Moment hierarchy for the mixed-spin (1/2, 1) Heisenberg model on a modulated square lattice, J = (0.4, 1, 1, 0.3)

Spins 1/2 (A sites) and 1 (B sites) sit on an infinite square lattice with a periodic pattern of couplings. Its 2D cell has three sites (A1, A2, B), and A1(1,0) is A1 shifted by (1,0) cells. Each cell's six bonds form four symmetry classes:
class 1, J₁ = 0.4: A1–B, A2–B (making three-site paths)
class 2, J₂ = 1: A1–A1(1,0), A2–A2(1,0) (making chains)
class 3, J₃ = 1: B–B(1,0) (making chains)
class 4, J₄ = 0.3: A1–A2(0,−1) (making dimers)
H = Σ J Sᵢ·Sⱼ counts each bond once, with ħ = 1. Bound the ground-state energy per site, e.

Bounds and proved ranges are rounded outwards (lower ends down, upper ends up). Gaps and percentages come from the printed numbers.

Let c₁, c₂, c₃, c₄ be the means of ⟨S·S⟩ over each class. Then e = (4/15)c₁ + (2/3)c₂ + (1/3)c₃ + 0.1 c₄. Squares give a first bound. Their four-spin terms cancel by S×S = iS, and an unbonded pair is given its extreme S·S.
Let S be A1's spin, and L₁ the spin of B, L₂ the sum over A1(1,0), A1(−1,0) and L₄ the spin of A2(0,−1). For U = −2.31 S − 0.17 L₁ − 0.5 L₂ − 0.12 L₄ + iS×(0.35 L₁ + L₂ + 0.25 L₄) and V = 1.15 + S·(0.35 L₁ + L₂ + 0.25 L₄),
  0 ≤ U†·U + V² = 5.324575 + 2.9659 S·L₁ + 7.23 S·L₂ + 2.1619 S·L₄ + 0.120775 L₁² + 0.695 L₁·L₂ + 0.17205 L₁·L₄ + L₂² + 0.495 L₂·L₄ + 0.061275 L₄².
On average S·L₁ = c₁, S·L₂ = 2c₂, S·L₄ = c₄, L₁² = 2, L₁·L₂ ≤ 1, L₁·L₄ ≤ 0.5, L₂² ≤ 2, L₂·L₄ ≤ 0.5 and L₄² = 0.75, so 2.9659 c₁ + 14.46 c₂ + 2.1619 c₄ ≥ −1382497/160000.
Let S be B's spin, and L₁ the sum over A1, A2 and L₃ the sum over B(1,0), B(−1,0). For U = −3.27 S − 0.35 L₁ − L₃ + iS×(0.35 L₁ + L₃) and V = 3.27 + S·(0.35 L₁ + L₃),
  0 ≤ U†·U + V² = 32.0787 + 6.4995 S·L₁ + 16.62 S·L₃ + 0.3675 L₁² + 2.1 L₁·L₃ + 3L₃².
On average S·L₁ = 2c₁, S·L₃ = 2c₃, L₁² ≤ 2, L₁·L₃ ≤ 2 and L₃² ≤ 6, so 12.999 c₁ + 33.24 c₃ ≥ −55.0137.
Multiplying by 0.0461 and 0.01003 and adding gives e ≥ −0.95012 + R, with the remainder R = −0.00045 c₁ + 0.00007 c₂ − 0.00007 c₃ + 0.00034 c₄ (rounded away from zero). Since c₁ ≤ 1/2, c₂ ≥ −3/4, c₃ ≤ 1 and c₄ ≥ −3/4, R ≥ −0.00061. So e ≥ −0.9508.

Any state bounds e from above. These repeat a unit along the given cell vectors, perhaps with commuting or disjoint gates on top, so that interval arithmetic can evaluate them on the infinite lattice.
optimized unit | repeated by | e ≤
six unentangled spins | (2,0) (1,−1) | −0.6583
six spins with 12 commuting gates exp(−iθSᶻSᶻ), one a bond, in local axes | (2,0) (1,−1) | −0.8175
one 12-site and one 6-site cluster | (3,1) (3,−1) | −0.8067
one 12-site and one 6-site cluster joined by two 4-site and one 3-site gate | (3,1) (3,−1) | −0.8360

The matrix ⟨P†Q⟩ over any list of operators is positive semidefinite in every state. A ground state averaged over symmetries keeps its energy, so entries can be equated under translations and 4 point operations, and many vanish or coincide by spin symmetries and time reversal. Optimizing over the remaining entries, or moments, is a semidefinite program, whose dual certificate is verified in interval arithmetic. Lists are centred on A1 and B, with 1 included, and reach is the sum of an operator's sites' distances from the centre, in bonds. For example, with A1, B, A1(1,0) as sites 0 to 2, the matrix's real part, summed over components, includes
P \ Q | S₀ | S₁ | S₂ | iS₀×S₁ | iS₀×S₂
S₀ | 3/4 | c₁ | c₂ | −c₁ | −c₂
S₁ | c₁ | 2 | ⟨S₁·S₂⟩ | c₁ | 0
S₂ | c₂ | ⟨S₁·S₂⟩ | 3/4 | 0 | c₂
iS₀×S₁ | −c₁ | c₁ | 0 | 1 − (1/2)c₁ | (1/2)⟨S₁·S₂⟩
iS₀×S₂ | −c₂ | 0 | c₂ | (1/2)⟨S₁·S₂⟩ | 3/8 − (1/2)c₂

rung | operators added (how many at each centre) | moments | e ≥ | relative gap to −0.8360 | uncertified c₁, c₂, c₃, c₄ | seconds
1 | Sᵢ to reach 1 (5+5) | 10 | −1.5683 | 88% | −1.225, −0.750, −2.000, −0.750 | <0.1
2 | Sᵢ to reach 4 (41+41) | 88 | −1.5683 | 88% | −1.225, −0.750, −2.000, −0.750 | <0.1
3 | Sᵢ·Sⱼ on bonds to reach 5 (36+36) | 206 | −1.2204 | 46% | −0.803, −0.455, −1.990, −0.395 | <0.1
4 | Sᵢ×Sⱼ on bonds to reach 5 (36+36) | 428 | −0.8946 | 7.0% | −0.472, −0.430, −1.387, −0.196 | 0.2
5 | rank-2 SᵢSⱼ on bonds to reach 5 (36+36) | 428 | −0.8946 | 7.0% | −0.472, −0.430, −1.387, −0.196 | 0.2
6 | products of spins two steps apart to reach 2 (42+42) | 932 | −0.8861 | 6.0% | −0.459, −0.429, −1.377, −0.190 | 0.7
7 | three-spin products to reach 2 (24+24) | 1212 | −0.8825 | 5.6% | −0.468, −0.422, −1.371, −0.197 | 0.9
8 | Sᵢ to reach 7 (113+113); Sᵢ·Sⱼ on bonds to reach 7 (64+64); Sᵢ×Sⱼ on bonds to reach 9 (100+100); rank-2 SᵢSⱼ on bonds to reach 7 (64+64); three-spin products to reach 4 (88+88) | 4356 | −0.8743 | 4.6% | −0.466, −0.416, −1.359, −0.196 | 24
Rank 2 is the symmetric traceless part of the tensor product, and pairs two steps apart get all three products. Three-spin products live on connected triples, as Sᵢ(Sⱼ·Sₖ) and Sᵢ·(Sⱼ×Sₖ). The levels of a two-arm star require c₁ + c₂ ≥ −1.25, but rungs 1, 2 and 3 have −1.975, −1.975 and −1.258. Rung 4 has −0.902.

Starting from rung 7's −0.8825, each group of operators is either dropped or extended by one shell, and the extensions' gains were used to choose rung 8:
operators | e ≥ if dropped | next reach (how many) | moments | e ≥ if extended
Sᵢ | −0.9074 | 5 (61+61) | 1532 | −0.8808
Sᵢ·Sⱼ on bonds | −0.8849 | 7 (64+64) | 1423 | −0.8824
Sᵢ×Sⱼ on bonds | −0.9051 | 7 (64+64) | 1630 | −0.8794
rank-2 SᵢSⱼ on bonds | −0.8825 | 7 (64+64) | 1841 | −0.8825
products of spins two steps apart | −0.8874 | 4 (138+138) | 2091 | −0.8811
three-spin products | −0.8861 | 3 (72+72) | 1565 | −0.8797
Dropping Sᵢ costs most, 0.0249 or 54% of that rung's gap. Of the extensions that were run, that of Sᵢ×Sⱼ on bonds gains most, 0.0031 or 6.7% of that rung's gap. Adding Sᵢ·Sⱼ on bonds gained 0.3479 at first, but only 0.0024 of that is lost by dropping them now.

Rung 8 raises the −0.9508 worked out above to −0.8743, with a separate certificate that isn't printed. So −0.8743 ≤ e ≤ −0.8360, which is 0.1777 to 0.2160 below the unentangled state's −0.6583. Quantum Monte Carlo on 900 sites at temperature 1/20 gives an uncertified −0.8552 ± 0.0001, 50% of the way from the lower bound to the upper. Minimizing and maximizing a mean under rung 7 and e ≤ −0.8360 bounds it too.
symmetry-averaged mean | rung 8, uncertified | best trial state | proved range
c₁ | −0.466 | −0.395 | −0.699 to −0.144
c₂ | −0.416 | −0.404 | −0.458 to −0.304
c₃ | −1.359 | −1.334 | not run
c₄ | −0.196 | −0.170 | −0.466 to 0.202
S·S on A1–B(1,0) (2 steps) | 0.379 | not run | 0.117 to 0.486
S·S on A1–A2(1,−1) (2 steps) | 0.163 | not run | ≥ −0.231
S·S on A1–A2(1,0) (3 steps) | −0.163 | not run | −0.359 to 0.200
S·S on A1–B(2,0) (3 steps) | −0.347 | not run | not run
S·S on A1–A2(2,0) (4 steps) | 0.159 | not run | not run

At other values of J₃, rung 7 and a state with commuting gates, its repeating unit and angles chosen afresh for each row, give these bounds, beside the rung's uncertified means:
J₃ | e ≥ | e ≤ | relative gap | c₁ | c₂ | c₃ | c₄ | S·S on A1–B(1,0)
0.25 | −0.5474 | −0.5105 | 7.2% | −0.58 | −0.40 | −1.29 | −0.20 | 0.43
0.5 | −0.6569 | −0.6105 | 7.6% | −0.54 | −0.41 | −1.33 | −0.20 | 0.41
0.75 | −0.7689 | −0.7134 | 7.8% | −0.50 | −0.42 | −1.36 | −0.20 | 0.40
1.25 | −0.9972 | −0.9223 | 8.1% | −0.44 | −0.43 | −1.38 | −0.20 | 0.37
1.5 | −1.1127 | −1.0276 | 8.3% | −0.42 | −0.43 | −1.39 | −0.20 | 0.36
2 | −1.3453 | −1.2389 | 8.6% | −0.39 | −0.43 | −1.40 | −0.20 | 0.34